Ground-state bootstrap of three planar rotors with chiral coupling

The angles φⱼ have period 2π, and nⱼ = −i ∂/∂φⱼ has no cut-off. H = n₁² + n₂² + n₃² + V, with
  V = 6 sin(φ₁ − φ₂) + 6 sin(φ₂ − φ₃) − cos 3φ₁ − cos 3φ₂ − cos 3φ₃.
Bound the ground energy E₀ on both sides.

Bounds are rounded outwards (lower ones down, upper ones up). Gaps and growth factors come from the printed numbers.

The ground state is invariant under (φ₁, φ₂, φ₃) → (−φ₃, −φ₂, −φ₁). For an angle θ, write i[H, θ] = 2κm with [θ, m] = i, and V′ = i[m, V]. The stationarity of m sin tθ is the recursion 2κt⟨m cos tθ m⟩ = ⟨V′ sin tθ⟩ − ½κt³⟨cos tθ⟩. For instance, at t = 1:
  θ = 3φ₁: κ = 9, m = (1/3)n₁, V′ = 2 cos(φ₁ − φ₂) + sin 3φ₁
    ⟨m cos θ m⟩ = (1 − 9⟨cos 3φ₁⟩ + 2⟨sin(2φ₁ + φ₂)⟩ + 2⟨sin(4φ₁ − φ₂)⟩ − ⟨cos 6φ₁⟩)/36
  θ = φ₁ − φ₂: κ = 2, m = 0.5n₁ − 0.5n₂, V′ = 6 cos(φ₁ − φ₂) − 3 cos(φ₂ − φ₃) + 1.5 sin 3φ₁ − 1.5 sin 3φ₂
    ⟨m cos θ m⟩ = (−6⟨sin(φ₁ − φ₃)⟩ − 4⟨cos(φ₁ − φ₂)⟩ + 3⟨cos(2φ₁ + φ₂)⟩ + 3⟨cos(φ₁ + 2φ₂)⟩ + 12⟨sin(2φ₁ − 2φ₂)⟩ − 6⟨sin(φ₁ − 2φ₂ + φ₃)⟩ − 3⟨cos(4φ₁ − φ₂)⟩ − 3⟨cos(φ₁ − 4φ₂)⟩)/16
  θ = 3φ₂: κ = 9, m = (1/3)n₂, V′ = −2 cos(φ₁ − φ₂) + 2 cos(φ₂ − φ₃) + sin 3φ₂
    ⟨m cos θ m⟩ = (1 − 2⟨sin(φ₁ + 2φ₂)⟩ − 9⟨cos 3φ₂⟩ + 2⟨sin(2φ₂ + φ₃)⟩ + 2⟨sin(φ₁ − 4φ₂)⟩ + 2⟨sin(4φ₂ − φ₃)⟩ − ⟨cos 6φ₂⟩)/36

For a real periodic F, H is the local energy ε = (H exp F)/exp F plus a positive form in the operators ∂ⱼ − ∂ⱼF. Take
  F = −0.85 sin(φ₁ − φ₂) − 0.85 sin(φ₂ − φ₃) + 0.1 cos 3φ₁ + 0.08 cos 3φ₂ + 0.1 cos 3φ₃
  ∂₁F = −0.85 cos(φ₁ − φ₂) − 0.3 sin 3φ₁
  ∂₂F = 0.85 cos(φ₁ − φ₂) − 0.85 cos(φ₂ − φ₃) − 0.24 sin 3φ₂
  ∂₃F = 0.85 cos(φ₂ − φ₃) − 0.3 sin 3φ₃
  ε = −1.5638 + 0.7225 cos(φ₁ − φ₃) + 4.3 sin(φ₁ − φ₂) + 4.3 sin(φ₂ − φ₃) − 0.1 cos 3φ₁ − 0.255 sin(2φ₁ + φ₂) + 0.204 sin(φ₁ + 2φ₂) − 0.28 cos 3φ₂ − 0.204 sin(2φ₂ + φ₃) + 0.255 sin(φ₂ + 2φ₃) − 0.1 cos 3φ₃ − 0.7225 cos(2φ₁ − 2φ₂) + 0.7225 cos(φ₁ − 2φ₂ + φ₃) − 0.7225 cos(2φ₂ − 2φ₃) − 0.255 sin(4φ₁ − φ₂) − 0.204 sin(φ₁ − 4φ₂) − 0.204 sin(4φ₂ − φ₃) − 0.255 sin(φ₂ − 4φ₃) + 0.045 cos 6φ₁ + 0.0288 cos 6φ₂ + 0.045 cos 6φ₃
A sum of squares proves ε ≥ −9.3, so E₀ ≥ −9.3.

At level L, an operator O combines products of up to L of V's exponentials, and of up to L − 1 with one nⱼ. Every state has ⟨O†O⟩ ≥ 0, and the ground state is stationary and has ⟨O†[H, O]⟩ ≥ 0 too. The least and greatest ⟨H⟩ that they allow bound E₀, by exactly checked semidefinite duals. The gap is from the lower bound to the best trial energy, relative to the zero-point energy, E₀ − min V ≈ 6.31.

L | operators | lower, from ⟨O†O⟩ alone | lower | upper | gap | seconds
1 | 14 | −8.95 | −8.56 | none | 0.13 | 0.1
2 | 94 | −7.733 | −7.7263 | −3.30 | 0.0012 | 66

Trial states give E₀ ≤ −7.01 (a product state) and E₀ ≤ −7.7186 (all |nⱼ| ≤ 9). With constraints left out at level 2:

restriction | lower | distance from the best trial energy grows by
only multiples of one term's angle | −7.760 | ×5.4
no product of two exponentials | −7.97 | ×33
no new operator uses φ₁ − φ₂ or φ₂ − φ₃ | −8.10 | ×50

The constraints bound other means too. The last two columns are uncertified.

mean of | certified at level 2, with ⟨H⟩ ≤ the trial energy | an optimum of ⟨O†O⟩ ≥ 0 at level 1 | product state
sin(φ₁ − φ₂) | [−0.8031, −0.7992] | −0.82 | −0.77
cos 3φ₁ | [0.112, 0.126] | 0.43 | 0.16

The harmonic approximation min V + ½Σω, with min V ≈ −14.031 and ω ≈ 3.93, 5.08, 7.15, gives −5.951, which is provably too high.